Ground-state bootstrap of a double well coupled to three harmonic modes

On the whole of ℝ⁴, with ħ = 1, H = ½(p_x² + p_y² + p_z² + p_w²) + V and
  V = 0.25(x² − 1)² + 0.25(y − x)² + 0.5(z − x²/2)² + (w − z)².
Bound the ground energy E₀ on both sides.

Bounds, including derived ones, are rounded outwards (lower ones down, upper ones up). Widths, growth factors and percentages come from the printed numbers, and keep two significant digits.

Expanded, V = 0.375x⁴ − 0.5x²z − 0.25x² − 0.5xy + 0.25y² + 1.5z² − 2zw + w² + 0.25. The ground state is invariant under (x, y) → (−x, −y). The partial derivatives of V are
  V_x = 1.5x³ − xz − 0.5x − 0.5y
  V_y = −0.5x + 0.5y
  V_z = −0.5x² + 3z − 2w
  V_w = −2z + 2w
Stationarity, ⟨[H, O]⟩ = 0, gives
  O = xp_x: ⟨p_x²⟩ = 1.5⟨x⁴⟩ − ⟨x²z⟩ − 0.5⟨x²⟩ − 0.5⟨xy⟩
  O = yp_y: ⟨p_y²⟩ = −0.5⟨xy⟩ + 0.5⟨y²⟩
  O = zp_z: ⟨p_z²⟩ = −0.5⟨x²z⟩ + 3⟨z²⟩ − 2⟨zw⟩
  O = wp_w: ⟨p_w²⟩ = −2⟨zw⟩ + 2⟨w²⟩
  O = p_z: −0.5⟨x²⟩ + 3⟨z⟩ − 2⟨w⟩ = 0
  O = p_w: −2⟨z⟩ + 2⟨w⟩ = 0
So E₀ = ⟨ε⟩, with ε = 1.125x⁴ − 1.25x²z − 0.5x² − xy + 0.5y² + 3z² − 4zw + 2w² + 0.25.

Every state has ⟨O†O⟩ ≥ 0, and the ground state also has ⟨O†[H, O]⟩ ≥ 0, as O cannot lower its energy. For O = ∂_x + W, with a polynomial W, these are ⟨P⟩ ≥ 0 and ⟨N⟩ ≥ 0, where
  P = xV_x + W² − W_x, N = ½V_xx − 2WV_x + 0.5|∇W|², and likewise in the other variables.

From below:
  O = ∂_x + 0.68x − 0.38y: P₁ = 1.5x⁴ − x²z − 0.0376x² − 1.0168xy + 0.1444y² − 0.68
  O = ∂_y − 0.38x + 0.58y: P₂ = 0.1444x² − 0.9408xy + 0.8364y² − 0.58
  O = ∂_z + 1.5z − 0.7w − 0.42x²: P₃ = 0.1764x⁴ − 1.76x²z + 0.588x²w + 5.25z² − 4.1zw + 0.49w² − 1.5
  O = ∂_w − 0.7z + 1.2w − 0.25x²: P₄ = 0.0625x⁴ + 0.35x²z − 0.6x²w + 0.49z² − 3.68zw + 3.44w² − 1.2
  ε − 0.5P₁ − 0.5P₂ − 0.5P₃ − 0.5P₄ = 0.25555x⁴ − 0.045x²z + 0.006x²w − 0.5534x² − 0.0212xy + 0.0096y² + 0.13z² − 0.11zw + 0.035w² + 2.23
This equals 1.9 + Σ vᵀGv, where the positive pivots of G's Gaussian elimination show that it is a sum of squares:
  v = (w, z, x², 1), G = [0.035, −0.055, 0.003, 0; −0.055, 0.13, −0.0225, 0; 0.003, −0.0225, 0.25555, −0.2832; 0, 0, −0.2832, 0.33], pivots ≈ 0.035, 0.044, 0.25, 0.0066
  v = (y, x), G = [0.0096, −0.0106; −0.0106, 0.013], pivots ≈ 0.0096, 0.0013
Hence E₀ ≥ 1.9.

Give weight 1 to x and weight 2 to y, z, w and each momentum. Both conditions, for all O up to a total weight, and stationarity, for products of two such O, form a semidefinite program in the moments. Its least and greatest ⟨H⟩ bound E₀, and its duals are checked exactly. The width between the bounds is relative to the zero-point energy, E₀ − min V ≈ 2.28.

constraints | free moments | lower | upper | width | seconds
⟨V⟩ with position moments only | 11 | 0 | none | — | 0.01
weight 2, without ⟨O†[H, O]⟩ ≥ 0 | 8 | 1.97 | none | — | 0.02
weight 2 (10 operators) | 8 | 1.97 | 2.53 | 0.25 | 0.04
weight 3 (18 operators) | 24 | 2.2717 | 2.350 | 0.034 | 0.08
weight 4 (54 operators) | 66 | 2.279422 | 2.279452 | 1.3×10⁻⁵ | 0.9
weight 5 (90 operators) | 176 | 2.27943337 | 2.27943402 | 2.9×10⁻⁷ | 9

Trial states give E₀ ≤ 2.53 (Hartree product) and E₀ ≤ 2.27943381 (20 oscillator states a variable). The bootstrap's upper bound passes the first at weight 3.

With constraints left out at weight 4, each bound's distance from the opposite end of the best interval, [2.27943337, 2.27943381], grows by the factor in brackets:

restriction | lower | upper
momenta appear in no product | 2.265 (×1200) | 2.49 (×11000)
no product of two momenta | 2.27901 (×36) | 2.28010 (×36)
no O above weight 2 mixes variables | 2.266 (×1100) | 2.333 (×2900)
⟨O†O⟩ only without momenta | 1.99 (×25000) | 2.2812 (×95)
no O of weight 4 acts on z | 2.27928 (×13) | 2.27995 (×28)

The same constraints bound other means. The further columns are uncertified.

mean of | certified at weight 4 | a loose optimum at weight 2, without ⟨O†[H, O]⟩ ≥ 0 | Hartree product state
z | [0.28714, 0.28720] | 0.57 | 0.24
w | [0.28714, 0.28720] | 0.57 | 0.24
x² | [0.57429, 0.57440] | 1.14 | 0.48
y² | [0.91661, 0.91671] | 1.34 | 0.71
z² | [0.53494, 0.53496] | 0.75 | 0.35
w² | [0.65758, 0.65761] | 0.88 | 0.41
xy | [0.27698, 0.27709] | 0.75 | 0 within 10⁻⁴
zw | [0.35401, 0.35404] | 0.57 | 0.059
y²w² | [0.62383, 0.62391] | not fixed | 0.29

The covariance of x and y is in [0.27698, 0.27709], so they are correlated. O = 0.62x + y + 0.1xz + 0.07xw − 0.05x³ has zero mean, ⟨O[H, O]⟩ ≤ 0.6836 and ⟨O²⟩ ≥ 1.4875, so E₁ − E₀ ≤ 0.460 (diagonalization gives 0.457). A Gaussian with variances 0.44, 0.71, 0.29 and 0.35, centred at (0, 0, 0.22, 0.22), gives E₀ ≤ 2.545, above the best upper bound by 12% of the zero-point energy.